A lower bound worked in full for LiBH with B–H at 1.8 Å, (3e, 4o)

The model geometry is linear, with these bond lengths in Å: Li–B 2.07; B–H 1.22. From there B–H is set to 1.8 Å, the pieces moving rigidly. H is the Coulomb Hamiltonian of 3 electrons in the 4 natural orbitals of a ²B₁ CASSCF/cc-pVDZ solution, with 3 inner orbitals (3 a₁) kept full.

Orbitals (C2v labels; main atomic weights; outer means beyond the valence shells):
1 (a₁): σ(B–H); H 1s 55%, B 2p 38%
2 (b₁): B 2pπ
3 (a₁): σ*(B–H); H 1s 45%, B 2p 41%
4 (b₂): outer π

With E_pq = Σ_σ a†_pσ a_qσ, and leaving out the constant energy of the nuclei and inner orbitals, H = Σ h_pq E_pq + ½ Σ (pq|rs)(E_pq E_rs − δ_qr E_ps). The integrals below, rounded to whole millihartrees (mEh), define this finite model, whose lower bounds say nothing about the continuum. Those not related to them by permutation symmetry are zero.
h₁₁ = −1120, h₂₂ = −788, h₃₃ = −808, h₄₄ = −280, h₁₃ = −4
(11|11) = 484, (22|22) = 364, (33|33) = 503, (44|44) = 477, (11|22) = 286, (11|33) = 477, (11|44) = 461, (22|33) = 314, (22|44) = 282, (33|44) = 451
(12|12) = 12, (13|13) = 145, (14|14) = 77, (23|23) = 16, (24|24) = 6, (34|34) = 42
(11|13) = −56, (12|23) = 13, (13|22) = 70, (13|33) = −40, (13|44) = −52, (14|34) = −14

Enclose its lowest doublet energy E by a trial state and a certificate short enough to check.

Energy bounds are rounded outwards (lower ones down, upper ones up), and floors on eigenvalues and the certificate's constant are rounded down. Gaps come from the printed energies.

The determinant Φ with occupations |2100⟩ has E₀ = 2h₁₁ + h₂₂ + (11|11) + 2(11|22) − (12|12) = −1984. These orthogonal functions have its spin:
E₃₁²Φ/2, with coupling to Φ (13|13) = 145, lies −2h₁₁ + 2h₃₃ − (11|11) + (33|33) − 2(11|22) + 2(22|33) + (12|12) − (23|23) = 695 above it
E₄₁²Φ/2, with coupling to Φ (14|14) = 77, lies −2h₁₁ + 2h₄₄ − (11|11) + (44|44) − 2(11|22) + 2(22|44) + (12|12) − (24|24) = 1671 above it
E₃₂E₂₁Φ, with squared norm 2 and coupling to Φ h₁₃ + (11|13) + (12|23) + (13|22) = 23
On Φ and these, H − E₀ has the lower triangle [0; 145, 695; 77, 42, 1671; 23, 0, −14, 565]. The coefficients 1, −0.2, −0.04, −0.04 give E ≤ −1984 − 33.9952/1.0448 ≤ −2016.53. Full CI, which is numerically exact, gives E ≤ −2017.115, so the correlation energy E₀ − E is 33.115 mEh.

On 3 electrons, H is a sum over pairs of K = (h + h′)/2 + v, where h and h′ act on the pair's two electrons and v is their repulsion. A doublet has on average 1.5 singlet and 1.5 triplet pairs. Each costs at least K's lowest eigenvalue for its spin (the D condition). The normalized pair 11 has 2×(−1120)/2 + 484 = −636.0, and 12 has (−1120 − 788)/2 + 286 ± 12. Here are K's blocks, as rounded lower triangles, each with a floor on its eigenvalues that was proved by exact elimination.
Singlet 11, 13, 22, 33, 44: [−636.0; −82.0, −342.0; 12.0, 18.4, −424.0; 145.0, −59.4, 16.0, −305.0; 77.0, −19.8, 6.0, 42.0, 197.0] ≥ −703.4
Singlet 12, 23: [−656.0; 81.0, −468.0] ≥ −686.1
Singlet 14, 34: [−162.0; −68.0, −51.0] ≥ −194.3
Singlet 24: −246.0
Triplet 12, 23: [−680.0; −55.0, −500.0] ≥ −695.5
Triplet 13: −632.0
Triplet 14, 34: [−316.0; −40.0, −135.0] ≥ −324.5
Triplet 24: −258.0
So E ≥ −1.5×703.4 − 1.5×695.5 ≥ −2098.4, a gap of 245% of the correlation energy.

Holes give the Q condition. The full shell has the Fock elements F₁₁ = −1120 + 484 + 2×286 − 12 + 2×477 − 145 + 2×461 − 77 = 1578, F₂₂ = −788 + 364 + 2×286 − 12 + 2×314 − 16 + 2×282 − 6 = 1306, F₃₃ = −808 + 503 + 2×477 − 145 + 2×314 − 16 + 2×451 − 42 = 1976, F₄₄ = −280 + 477 + 2×461 − 77 + 2×282 − 6 + 2×451 − 42 = 2460 and F₁₃ = −63, and the energy tr(h + F) = 4324. Its 5 holes have −F for h and the same repulsion, and form 4 singlet and 6 triplet pairs.
Singlet 11, 13, 22, 33, 44: [−305.0; −56.9, −266.5; 12.0, 18.4, −289.0; 145.0, −34.3, 16.0, −485.0; 77.0, −19.8, 6.0, 42.0, −753.0] ≥ −767.4
Singlet 12, 23: [−423.0; 98.8, −490.5] ≥ −561.2
Singlet 14, 34: [−471.5; −50.3, −616.0] ≥ −631.8
Singlet 24: −653.5
Triplet 12, 23: [−447.0; −72.8, −522.5] ≥ −566.8
Triplet 13: −556.5
Triplet 14, 34: [−625.5; −22.3, −700.0] ≥ −706.2
Triplet 24: −665.5
So E ≥ 4324 − 4×767.4 − 6×706.2 = −2982.8, a gap of 2916%.

Subtracting squares first does better. Let γ_pq = ⟨E_pq⟩ and Γ_pq,rs = Σ_στ ⟨a†_pσ a†_qτ a_sτ a_rσ⟩ = Γ_qp,sr = Γ_rs,pq in a real state, so that ⟨H⟩ = Σ h_pq γ_pq + ½ Σ (pr|qs) Γ_pq,rs. ‖B‖² is ⟨B†B⟩ summed over any spin components, and σ_pq = a†_p σ a_q with Pauli's matrices.
s₁ = ‖E₁₃ + 0.91E₂₂ + 0.2E₃₁ − 0.91‖² = 0.8281 + 0.04γ₁₁ − 0.8281γ₂₂ + γ₃₃ − 2.184γ₁₃ + 1.04Γ₁₃,₃₁ + 0.8281Γ₂₂,₂₂ + 0.4Γ₁₁,₃₃ + 2.184Γ₁₂,₃₂
s₂ = ‖σ₁₃ − 0.2σ₃₁ + 0.17σ₁₁ − 0.08σ₂₂‖² = 0.2067γ₁₁ + 0.0192γ₂₂ + 3γ₃₃ + 1.02γ₁₃ − 0.0867Γ₁₁,₁₁ + 0.0272Γ₁₂,₁₂ + 0.0544Γ₁₂,₂₁ − 2.08Γ₁₃,₁₃ − 1.04Γ₁₃,₃₁ − 0.0192Γ₂₂,₂₂ − 0.816Γ₁₁,₁₃ + 1.2Γ₁₁,₃₃ + 0.256Γ₁₂,₂₃ + 0.128Γ₁₂,₃₂
s₃ = ‖σ₃₃ + 0.06σ₄₄‖² = 3γ₃₃ + 0.0108γ₄₄ − 3Γ₃₃,₃₃ − 0.12Γ₃₄,₃₄ − 0.24Γ₃₄,₄₃ − 0.0108Γ₄₄,₄₄
s₄ = ‖σ₄₄ − 0.06σ₃₃‖² = 0.0108γ₃₃ + 3γ₄₄ − 0.0108Γ₃₃,₃₃ + 0.12Γ₃₄,₃₄ + 0.24Γ₃₄,₄₃ − 3Γ₄₄,₄₄

In ⟨H⟩ − 68.6s₁ − 92.6s₂ − 7.5s₃ − 212.1s₄, these coefficients change:
constant: −0.8281×68.6 ≥ −56.81
γ₁₁: −1120 − 0.04×68.6 − 0.2067×92.6 ≈ −1141.88
γ₂₂: −788 + 0.8281×68.6 − 0.0192×92.6 ≈ −732.97
γ₃₃: −808 − 68.6 − 3×92.6 − 3×7.5 − 0.0108×212.1 ≈ −1179.19
γ₄₄: −280 − 0.0108×7.5 − 3×212.1 ≈ −916.38
γ₁₃: −8 + 2.184×68.6 − 1.02×92.6 ≈ 47.37
Γ₁₁,₁₁: 242 + 0.0867×92.6 ≈ 250.03
Γ₁₂,₁₂: 286 − 0.0272×92.6 ≈ 283.48
Γ₁₂,₂₁: 12 − 0.0544×92.6 ≈ 6.96
Γ₁₃,₁₃: 477 + 2.08×92.6 ≈ 669.61
Γ₁₃,₃₁: 145 − 1.04×68.6 + 1.04×92.6 = 169.96
Γ₂₂,₂₂: 182 − 0.8281×68.6 + 0.0192×92.6 ≈ 126.97
Γ₃₃,₃₃: 251.5 + 3×7.5 + 0.0108×212.1 ≈ 276.29
Γ₃₄,₃₄: 451 + 0.12×7.5 − 0.12×212.1 ≈ 426.45
Γ₃₄,₄₃: 42 + 0.24×7.5 − 0.24×212.1 ≈ −7.1
Γ₄₄,₄₄: 238.5 + 0.0108×7.5 + 3×212.1 ≈ 874.88
Γ₁₁,₁₃: −112 + 0.816×92.6 ≈ −36.44
Γ₁₁,₃₃: 145 − 0.4×68.6 − 1.2×92.6 = 6.44
Γ₁₂,₂₃: 26 − 0.256×92.6 ≈ 2.29
Γ₁₂,₃₂: 140 − 2.184×68.6 − 0.128×92.6 ≈ −21.68
Sharing each, unrounded, among its equal moments gives new integrals, and a new K.
Singlet 11, 13, 22, 33, 44: [−641.83; −9.02, −320.97; 12.00, 18.38, −479.03; 6.44, −39.82, 16.00, −626.61; 77.00, −19.80, 6.00, 42.00, 833.38] ≥ −647.23
Singlet 12, 23: [−646.98; 2.15, −626.08] ≥ −647.21
Singlet 14, 34: [−491.13; −54.16, −628.44] ≥ −647.24
Singlet 24: at least −536.68
Triplet 12, 23: [−660.91; 0.14, −658.08] ≥ −660.92
Triplet 13: at least −660.89
Triplet 14, 34: [−645.13; −26.16, −614.23] ≥ −660.07
Triplet 24: at least −548.68
So E ≥ −56.81 − 1.5×647.24 − 1.5×660.92 = −2019.05, a gap of 5.8%, and with the short trial state −2019.05 ≤ E ≤ −2016.53.

What each square buys, with the weights optimized afresh each time:
square | E ≥ with those up to it | E ≥ with all but it
s₁ | −2070.5 | −2079.3
s₂ | −2028.1 | −2052.3
s₃ | −2022.7 | −2025.8
s₄ | −2019.0 | −2022.7

A semidefinite program over all squares of aa, a†a† and a†a (DQG) certifies −2017.814 (a gap of 2.1%, in 0.08 s). Adding T1 and T2′, the sums of two squares of cubic operators whose three-electron terms cancel, gives −2017.116 (exact but for rounding).